Three charges in a plane: a lower bound from the local energy, built term by term

Particles 1 and 2 move in the xy plane with masses 1 and 2 and charges −1 and −1, around a fixed particle 3 of charge 1.5. The distances of 1 and 2 from 3 are a and b, and from each other u. Throughout, ∇² stands for Σ∇ᵢ²/mᵢ and ∇f·∇g for Σ∇ᵢf·∇ᵢg/mᵢ, summed over the moving particles. E is the ground-state energy. In units with ħ = 1, in which the Coulomb energy of unit charges at unit distance is 1,
  H = −∇²/2 + V, with V = −3/(2a) − 3/(2b) + 1/u.
A large variational calculation gives E ≈ −9.8491 (computed), and the continuum starts at −9. The task is to prove a lower bound without a basis set.

The configurations are |a − b| ≤ u ≤ a + b. The cosines of the triangle's angles at 1, 2 and 3 are c₁ = (a² + u² − b²)/(2au), c₂ = (b² + u² − a²)/(2bu) and c = (a² + b² − u²)/(2ab). The lowest state is unique and has no nodes, so it is a function of a, b and u. With Δ = ∇²,
  |∇a|² = 1, |∇b|² = 1/2, |∇u|² = 3/2, ∇a·∇b = 0, ∇a·∇u = c₁, ∇b·∇u = c₂/2, Δa = 1/a, Δb = 1/(2b), Δu = 3/(2u).

The local energy of φ = exp(−S) is
  W = Hφ/φ = V + ΔS/2 − |∇S|²/2.
For any state ψ of this form, integration by parts gives ⟨ψ|H − W|ψ⟩ = ∫|∇ψ − ψ∇φ/φ|²/2 ≥ 0, so E ≥ inf W (Barta's inequality). Here S must be finite inside the region. It may have cusps, but no kink across a surface, which would add a delta function to W. W is concave in the coefficients of S, so optimizing them is a convex problem with one constraint for each configuration, and only a few constraints are active. Adding a multiple of f to S changes W at the rate Δf/2 − ∇S·∇f. It can raise the best bound by at most its coefficient times the sum of these rates, weighted by the active constraints' Lagrange multipliers. Limits are for ε → 0⁺. Where W diverges, the constraint is that its leading coefficient is not negative, and the rates are those of that coefficient. The rates use the printed coefficients. Multipliers and optimized values are only computed. The multipliers add up to 1, apart from those where W diverges, and negligible ones are left out. “Proved” means that W ≥ the bound, with its denominators cleared, was verified rigorously for all configurations by Bernstein subdivision. Proved bounds are rounded down, and the gaps and their percentages come from the bounds and E as printed.

Start with S = αa + βb + γu, for which
  W = (α − 3)/(2a) + (β − 6)/(4b) + (3γ + 4)/(4u) − α²/2 − β²/4 − 3γ²/4 − αγc₁ − βγc₂/2.
With γ = 0, β = 6 and α = 3, E ≥ −13.5 is proved, which leaves a gap of 3.7 to the computed E.
At the optimum, the active constraints are:
  (1) a = 0.5, b = 1/ε + 0.5, u = 1/ε (particle 2 far away, in line on the same side of 3): W → −α²/2 + αγ − β²/4 − βγ/2 − 3γ²/4 + α − 3, multiplier 1
  (2) a = 0.5 + ε, b = ε, u = 0.5 (particle 2 at 3, in line on the same side of 3): εW → β/4 − 3/2, multiplier 12
  (3) a = ε, b = 0.5 + ε, u = 0.5 (particle 1 at 3, in line on the same side of 3): εW → α/2 − 3/2, multiplier 4
Constraint (1) lies on a = ℓ, b = 1/ε + ℓ, u = 1/ε for some ℓ, where
  W → (α − 3)/(2ℓ) − (α − γ)²/2 − (β + γ)²/4.

Each new term comes from a scan of simple ones, with constants sized from the variational wave function. Every candidate in turn is added, with all the coefficients roughly optimized, and one is picked by how much of the gap it closes, with a penalty for a long Δf. The other candidates shown are sampled afterwards, favouring those that gain, but leaving out any that beat it or nearly tie. Pairs of the candidates shown are tried too, though some may be skipped. A pair is kept only if it looks clearly better than those tried that include the term picked and have no tiny coefficient. The search also tries dropping a term that it added earlier, or changing any constant in it. These tries are reported only when they are adopted.

Round 1. About 170 candidates are tried for a term δf, including these:
  f = b²/(a + u), Δf = 2/(a + u) − b²/(a(a + u)²) − 3b²/(2u(a + u)²) − 2bc₂/(a + u)² + b²(5 + 4c₁)/(a + u)³.
  f = (a − b)³/(0.2 + u)², Δf = 3(a − b)²/(a(0.2 + u)²) − 3(a − b)²/(2b(0.2 + u)²) + 9(a − b)/(0.2 + u)² − 3(a − b)³/(u(0.2 + u)³) + 6(a − b)²(c₂ − 2c₁)/(0.2 + u)³ + 9(a − b)³/(0.2 + u)⁴.
  f = ab/(a + b), Δf = (a − b)(a³ − 2b³)/(2ab(a + b)³).
  f = b²/(1 + a + u), Δf = 2/(1 + a + u) − b²/(a(1 + a + u)²) − 3b²/(2u(1 + a + u)²) − 2bc₂/(1 + a + u)² + b²(5 + 4c₁)/(1 + a + u)³.
With all the coefficients optimized again:
  f | rates at (1), (2), (3) | weighted sum | best δ | bound
  b²/(a + u) | −4, 0, −0.5 | −6 | −0.33 | −12.9
  (a − b)³/(0.2 + u)² | 3, −0.38, 0.77 | 1.5 | no gain (meaning under about 1% of what is left to gain)
  ab/(a + b) | −2, 0.25, 0.5 | 3 | 0.72 | −11.9
  b²/(1 + a + u) | −4, 0, −0.056 | −4.2 | no gain
Keep ab/(a + b), so that S = αa + βb + γu + δab/(a + b).
With δ = 0.7, γ = 0, β = 5.3 and α = 2.43, E ≥ −12 is proved, which leaves a gap of 2.2.
At the optimum, the active constraints are:
  (1) a = 1/ε² + 1/ε, b = 1/ε, u = 1/ε² (both far away, in line on the same side of 3): W → −α²/2 − αγ − β²/4 + βγ/2 − βδ/2 − 3γ²/4 + γδ/2 − δ²/4, multiplier 0.73
  (2) a = 1/ε², b = 1/ε, u = 1/ε² + 1/ε (both far away, in line on opposite sides of 3): W → −α²/2 − αγ − β²/4 − βγ/2 − βδ/2 − 3γ²/4 − γδ/2 − δ²/4, multiplier 0.27
  (3) a = 0.36ε, b = ε, u = 1.36ε (both at 3, in line on opposite sides of 3): εW → 25α/18 + β/4 + 75γ/136 + 30521δ/88434 − 503/102, multiplier 1.7
  (4) a = ε, b = 0.016ε, u = 1.016ε (both at 3, in line on opposite sides of 3): the coefficient of 1/ε in W, multiplier 0.17

Round 2. About 170 candidates are tried for a term ηf, including these:
  f = 1/(5 + a + u), Δf = −1/(a(5 + a + u)²) − 3/(2u(5 + a + u)²) + (5 + 4c₁)/(5 + a + u)³.
  f = 1/(1 + a + b), Δf = −1/(a(1 + a + b)²) − 1/(2b(1 + a + b)²) + 3/(1 + a + b)³.
  f = u², Δf = 6. It makes ε²W → −3η² at a = 0.5, b = 1/ε + 0.5, u = 1/ε, so η = 0.
  f = ln(0.2 + a), Δf = 5/(a(1 + 5a)²).
  f = 1/(3 + b + u), Δf = −1/(2b(3 + b + u)²) − 3/(2u(3 + b + u)²) + 2(2 + c₂)/(3 + b + u)³.
  f = (a − b)/(1 + u), Δf = 1/(a(1 + u)) − 1/(2b(1 + u)) − 3(a − b)/(2u(1 + u)²) + (c₂ − 2c₁)/(1 + u)² + 3(a − b)/(1 + u)³.
  f = b²/(a + u).
With all the coefficients optimized again:
  f | rates at (1), (2), (3), (4) | weighted sum | best η | bound
  1/(5 + a + u) | 0, 0, −0.078, −0.050 | −0.14 | −5.4 | −11.63
  1/(1 + a + b) | 0, 0, −1.6, −16 | −5.4 | −0.40 | −11.38
  ln(0.2 + a) | 0, 0, 6.9, 2.5 | 12 | 0.046 | −11.56
  1/(3 + b + u) | 0, 0, −0.089, −1.8 | −0.46 | −1.3 | −11.78
  (a − b)/(1 + u) | 0, 0, 1.1, −15 | −0.68 | no gain
  b²/(a + u) | 0, 0, 0.47, 0.49 | 0.88 | no gain
Keep 1/(1 + a + b), so that S = αa + βb + γu + δab/(a + b) + η/(1 + a + b).
With η = −0.4, δ = 1, γ = −0.04, β = 5 and α = 2.13, E ≥ −11.39 is proved, which leaves a gap of 1.5.
At the optimum, the active constraints are:
  (1) a = 1.233, b = 0.063, u = 1.17 (in line on the same side of 3): multiplier 0.608
  (2) a = 0.082, b = 0.184, u = 0.266 (in line on opposite sides of 3): multiplier 0.35
  (3) a = 1/ε² + 1/ε, b = 1/ε, u = 1/ε² (both far away, in line on the same side of 3): W → −α²/2 − αγ − β²/4 + βγ/2 − βδ/2 − 3γ²/4 + γδ/2 − δ²/4, multiplier 0.04
  (4) a = 1/ε + 0.5, b = 0.5, u = 1/ε (particle 1 far away, in line on the same side of 3): W → −α²/2 − αγ − β²/4 + βγ/2 − βδ/2 − 3γ²/4 + γδ/2 − δ²/4 + β/2 + δ/2 − 3, multiplier 0.002
Constraint (4) lies on a = 1/ε + ℓ, b = ℓ, u = 1/ε for some ℓ, where
  W → (β + δ − 6)/(4ℓ) − (α + γ)²/2 − (β − γ + δ)²/4.

Round 3. About 170 candidates are tried for a term ζf, including these:
  f = (a − b)²/(0.3 + a + b)³, Δf = 2(a − b)/(a(0.3 + a + b)³) − (a − b)/(b(0.3 + a + b)³) + 3/(0.3 + a + b)³ − 3(a − b)²/(a(0.3 + a + b)⁴) − 3(a − b)²/(2b(0.3 + a + b)⁴) − 6(a − b)/(0.3 + a + b)⁴ + 18(a − b)²/(0.3 + a + b)⁵.
  f = ln(0.2 + u), Δf = 15/(2u(1 + 5u)²).
  f = abu/(2 + a + b + u)³.
  f = (a − b)²/(0.2 + u), Δf = 2(a − b)/(a(0.2 + u)) − (a − b)/(b(0.2 + u)) + 3/(0.2 + u) − 3(a − b)²/(2u(0.2 + u)²) + 2(a − b)(c₂ − 2c₁)/(0.2 + u)² + 3(a − b)²/(0.2 + u)³.
  f = (b − u)³/(0.2 + a)², Δf = 3(b − u)²/(2b(0.2 + a)²) − 9(b − u)²/(2u(0.2 + a)²) + 6(2 − c₂)(b − u)/(0.2 + a)² − 2(b − u)³/(a(0.2 + a)³) + 12c₁(b − u)²/(0.2 + a)³ + 6(b − u)³/(0.2 + a)⁴.
  f = (a − b)²/(3 + a + b)³, Δf = 2(a − b)/(a(3 + a + b)³) − (a − b)/(b(3 + a + b)³) + 3/(3 + a + b)³ − 3(a − b)²/(a(3 + a + b)⁴) − 3(a − b)²/(2b(3 + a + b)⁴) − 6(a − b)/(3 + a + b)⁴ + 18(a − b)²/(3 + a + b)⁵.
With all the coefficients optimized again:
  f | rates at (1), (2), (3), (4) | weighted sum | best ζ | bound
  (a − b)²/(0.3 + a + b)³ | −0.039, 7.1, 0, 0 | 2.5 | 0.12 | −11.26
  ln(0.2 + u) | 0.68, −9.1, 0, 0 | −2.8 | −0.15 | −11.14
  abu/(2 + a + b + u)³ | 0.0076, 0.0091, 0, 0 | 0.0078 | 3.9 | −11.36
  (a − b)²/(0.2 + u) | −5.7, 2.0, 0.93, −0.07 | −2.7 | −0.32 | −10.73
  (b − u)³/(0.2 + a)² | −5.9, −1.1, −16, −15 | −4.6 | −0.032 | −11.27
  (a − b)²/(3 + a + b)³ | −0.054, 0.019, 0, 0 | −0.026 | −1.3 | −11.36
Keep (a − b)²/(0.2 + u), so that S = αa + βb + γu + δab/(a + b) + η/(1 + a + b) + ζ(a − b)²/(0.2 + u).
With ζ = −0.3, η = −0.5, δ = 0.22, γ = −0.3, β = 5.28 and α = 2.3, E ≥ −10.76 is proved, which leaves a gap of 0.91.
At the optimum, the active constraints are:
  (1) a = 0.502, b = 0.081, u = 0.485 (73° apart as seen from 3): multiplier 0.93
  (2) a = 0.082, b = 0.195, u = 0.277 (in line on opposite sides of 3): multiplier 0.07
  (3) a = ε², b = ε + ε², u = ε (both at 3, in line on the same side of 3): ε²W → α/2 + δ/2 − η/2 − 3/2, multiplier 1.2
  (4) a = ε + ε², b = ε², u = ε (both at 3, in line on the same side of 3): ε²W → β/4 + δ/4 − η/4 − 3/2, multiplier 0.1

Round 4. The term ab/(a + b) now adds little, as the others alone can reach −10.75.
Drop it, so that S = αa + βb + γu + η/(1 + a + b) + ζ(a − b)²/(0.2 + u).
With ζ = −0.36, η = −0.7, γ = −0.34, β = 5.3 and α = 2.3, E ≥ −10.75 is proved, which leaves a gap of 0.90.
At the optimum, the active constraints are:
  (1) a = 0.471, b = 0.084, u = 0.459 (77° apart as seen from 3): multiplier 1
  (2) a = ε², b = ε + ε², u = ε (both at 3, in line on the same side of 3): ε²W → α/2 − η/2 − 3/2, multiplier 1.5
  (3) a = ε, b = 5 + ε, u = 5 (particle 1 at 3, in line on the same side of 3): εW → α/2 − 25ζ/26 − η/72 − 3/2, multiplier 0.27
  (4) a = ε + ε², b = ε², u = ε (both at 3, in line on the same side of 3): ε²W → β/4 − η/4 − 3/2, multiplier 0.11

Round 5. About 170 candidates are tried for a term δf, including these:
  f = (b − u)²/(0.3 + b + u), Δf = (b − u)/(b(0.3 + b + u)) − 3(b − u)/(u(0.3 + b + u)) + 2(2 − c₂)/(0.3 + b + u) − (b − u)²/(2b(0.3 + b + u)²) − 3(b − u)²/(2u(0.3 + b + u)²) + 4(b − u)/(0.3 + b + u)² + 2(2 + c₂)(b − u)²/(0.3 + b + u)³.
  f = (a − b)²/(1 + a + b)³, Δf = 2(a − b)/(a(1 + a + b)³) − (a − b)/(b(1 + a + b)³) + 3/(1 + a + b)³ − 3(a − b)²/(a(1 + a + b)⁴) − 3(a − b)²/(2b(1 + a + b)⁴) − 6(a − b)/(1 + a + b)⁴ + 18(a − b)²/(1 + a + b)⁵.
  f = (a − b)²/(0.3 + a + b)³.
  f = (a − b)²/(2 + u)², Δf = 2(a − b)/(a(2 + u)²) − (a − b)/(b(2 + u)²) + 3/(2 + u)² − 3(a − b)²/(u(2 + u)³) + 4(a − b)(c₂ − 2c₁)/(2 + u)³ + 9(a − b)²/(2 + u)⁴.
  f = ln(1 + b² + u²), Δf = 2(4 + a² + 2b²)/(1 + b² + u²)².
  f = (b − u)²/(0.3 + b + u)², Δf = (b − u)/(b(0.3 + b + u)²) − 3(b − u)/(u(0.3 + b + u)²) + 2(2 − c₂)/(0.3 + b + u)² − (b − u)²/(b(0.3 + b + u)³) − 3(b − u)²/(u(0.3 + b + u)³) + 8(b − u)/(0.3 + b + u)³ + 6(2 + c₂)(b − u)²/(0.3 + b + u)⁴.
With all the coefficients optimized again:
  f | rates at (1), (2), (3), (4) | weighted sum | best δ | bound
  (b − u)²/(0.3 + b + u) | 1.9, 0, 0, 0 | 1.9 | 0.032 | −10.71
  (a − b)²/(1 + a + b)³ | 0.24, 0, −0.052, 0 | 0.23 | 0.47 | −10.67
  (a − b)²/(0.3 + a + b)³ | 2.9, 0, −0.081, 0 | 2.9 | 0.033 | −10.66
  (a − b)²/(2 + u)² | 0.052, 0, −0.10, 0 | 0.025 | 0.54 | −10.74
  ln(1 + b² + u²) | 1.2, 0, 0, 0 | 1.2 | 0.36 | −10.43
  (b − u)²/(0.3 + b + u)² | 2.1, 0, 0, 0 | 2.1 | 0.10 | −10.56
Keep ln(1 + b² + u²), so that S = αa + βb + γu + η/(1 + a + b) + ζ(a − b)²/(0.2 + u) + δ ln(1 + b² + u²).
With δ = 0.36, ζ = −0.44, η = −0.86, γ = −0.7, β = 5.14 and α = 2.2, E ≥ −10.46 is proved, which leaves a gap of 0.61.

So far, S = 2.2a + 5.14b − 0.7u − 0.86/(1 + a + b) − 0.44(a − b)²/(0.2 + u) + 0.36 ln(1 + b² + u²)
gives E ≥ −10.46. The gap is 17% of the first one, and 72% of the binding energy. Optimized, all the terms give −10.43, and leaving out one that was added earlier would give:
  without 1/(1 + a + b): −13.5
  without (a − b)²/(0.2 + u): −13.5

The search went further. Those steps are left out, as each gained little or was not proved, but they did lead to a better bound. The best one proved is E ≥ −10.34, which leaves a gap of 0.49, and comes from
  S = 2.1a + 5.16b − 0.63u − 0.9/(1 + a + b) − 0.49(a − b)²/(0.2 + u) + 0.25 ln(1 + b² + u²) − 0.3bu/(0.3 + b + u)².